Cutting the Petersen graph into fragments: lower bounds in the Hubbard model

The 10 sites have one orbital each, and the 15 bonds are 1–2–3–4–5, 1–5, 1–6, 2–7, 3–8, 4–9, 5–10, 6–8, 6–9, 7–9, 7–10 and 8–10. The Hamiltonian is H = −t Σ hᵢⱼ + U Σ nᵢ↑nᵢ↓, where hᵢⱼ = Σσ (c†ᵢσ cⱼσ + h.c.) hops along a bond. Here t = −1 and U = 12, so energies are in units of |t|.

We bound E₀, the lowest energy of this finite lattice model with eight electrons, using interacting pieces of at most six sites.

Bounds are rounded outwards (lower ones down, upper ones up, after a tiny safety margin that can shift even round values). Gaps and percentages come from the printed numbers.

From above, the best determinant found, which breaks spin symmetry with |n↑ − n↓| up to 0.94, gives −4.789 and a Lanczos vector of spin 0 over 44,100 determinants gives E₀ ≤ −7.769, with a hopping energy of −10.2. For a lower bound, put xᵢ = nᵢ − 1 and qᵢ = xᵢ²/2. Since Σxᵢ = −2, the on-site terms equal 12Σqᵢ − 12, and any multiple μ(Σxᵢ + 2) can be subtracted. If H is cut into pieces, E₀ is at least the sum of their lowest eigenvalues, each taken over all electron numbers N and spins S (Anderson's bound).

Start with the connected triples. Each term is shared equally among those of the 30 pieces that contain it. Here μ = −4.2, which leaves a constant of −3.6. Like pieces share a row.

piece | how many | N, S | energy ≥
0.25(h₁₂ + h₂₃) + (4/3)(q₁ + q₂ + q₃) + (7/15)(x₁ + x₂ + x₃) | 30 | 2, 0 | −0.273

So E₀ ≥ −3.6 − 30×0.273 = −11.790. The pieces' ground states disagree: ⟨q₁⟩ is 0.184 in {1, 2, 3} but 0.202 in {1, 5, 6} (the symmetry-averaged trial state has 0.120). Moving a little of a term to the piece where it contributes the higher energy raises the sum.

The next table tunes the shares, then adds a free-electron piece that spans the whole graph (its minimum is −Σ|one-electron levels|), and then lets overlapping pieces trade terms Sᵢ·Sⱼ, xᵢxⱼ and longer hops that cancel in the sum. Each entry has its own tuned μ.

pieces | how many | sites in each | equal | tuned | free piece | trades | gap/hopping energy | seconds
bonds | 15 | 2 | −13.46 | −13.46 | −12.97 | −12.97 | 51% | 0.07
stars (a site and its neighbours) | 10 | 4 | −9.99 | −9.17 | −9.17 | −9.17 | 14% | 0.2
connected triples | 30 | 3 | −11.50 | −11.19 | −11.19 | −10.53 | 27% | 0.1
pentagons and hexagons | 22 | 5–6 | −9.50 | −8.85 | −8.85 | −8.82 | 10% | 4.3
connected sets of four | 70 | 4 | −10.78 | −9.17 | −9.17 | −9.17 | 14% | 0.5
bonds with all their neighbours | 15 | 6 | −9.67 | −8.62 | −8.62 | −8.49 | 7.1% | 3.9

For the bonds with all their neighbours, the three steps remove 55%, 0% and 7% of the equal shares' gap.

Here is a whole certificate on the bonds with all their neighbours, with the shares from the column “trades” rounded. Here μ = −4.52, which leaves a constant of −2.96. Copies are images under the symmetries of H. A piece's slack is its mean in the symmetry-averaged trial state less its bound.

piece | copies | N, S | energy ≥ | slack
0.18(h₁₂ + h₂₇ + h₃₄ + h₃₈) − 0.01(h₁₃ + h₂₄ + h₂₈ + h₃₇) + 0.02(h₁₇ + h₄₈) + 0.28h₂₃ + 0.56(q₁ + q₄ + q₇ + q₈) + 2.88(q₂ + q₃) + 0.21(x₁ + x₄ + x₇ + x₈) + 1.09(x₂ + x₃) − 0.07(x₁x₂ + x₂x₇ + x₃x₄ + x₃x₈) + 0.05(x₁x₃ + x₂x₄ + x₂x₈ + x₃x₇) − 0.1(x₁x₇ + x₄x₈) + 0.28x₂x₃ + 0.01(S₁·S₂ + S₂·S₇ + S₃·S₄ + S₃·S₈) − 0.01(S₁·S₃ + S₂·S₄ + S₂·S₈ + S₃·S₇) + 0.02(S₁·S₄ + S₁·S₈ + S₄·S₇ + S₇·S₈) − 0.02(S₁·S₇ + S₄·S₈) − 0.04S₂·S₃ | 15 | 6, 0 | −0.381 | 0.059
−0.01(x₁ + x₂ + x₃ + x₄ + x₅ + x₆ + x₇ + x₈ + x₉ + x₁₀) | 1 | free | −0.101 | 0.121

So E₀ ≥ −2.96 − 15×0.381 − 0.101 = −8.776. The slacks of all copies add up to 1.006, which is this certificate's gap up to rounding, and 88% of that lies in the piece on {1, 2, 3, 4, 7, 8} and its images. The best entry in the table of all the cuts gives −8.49 ≤ E₀ ≤ −7.769.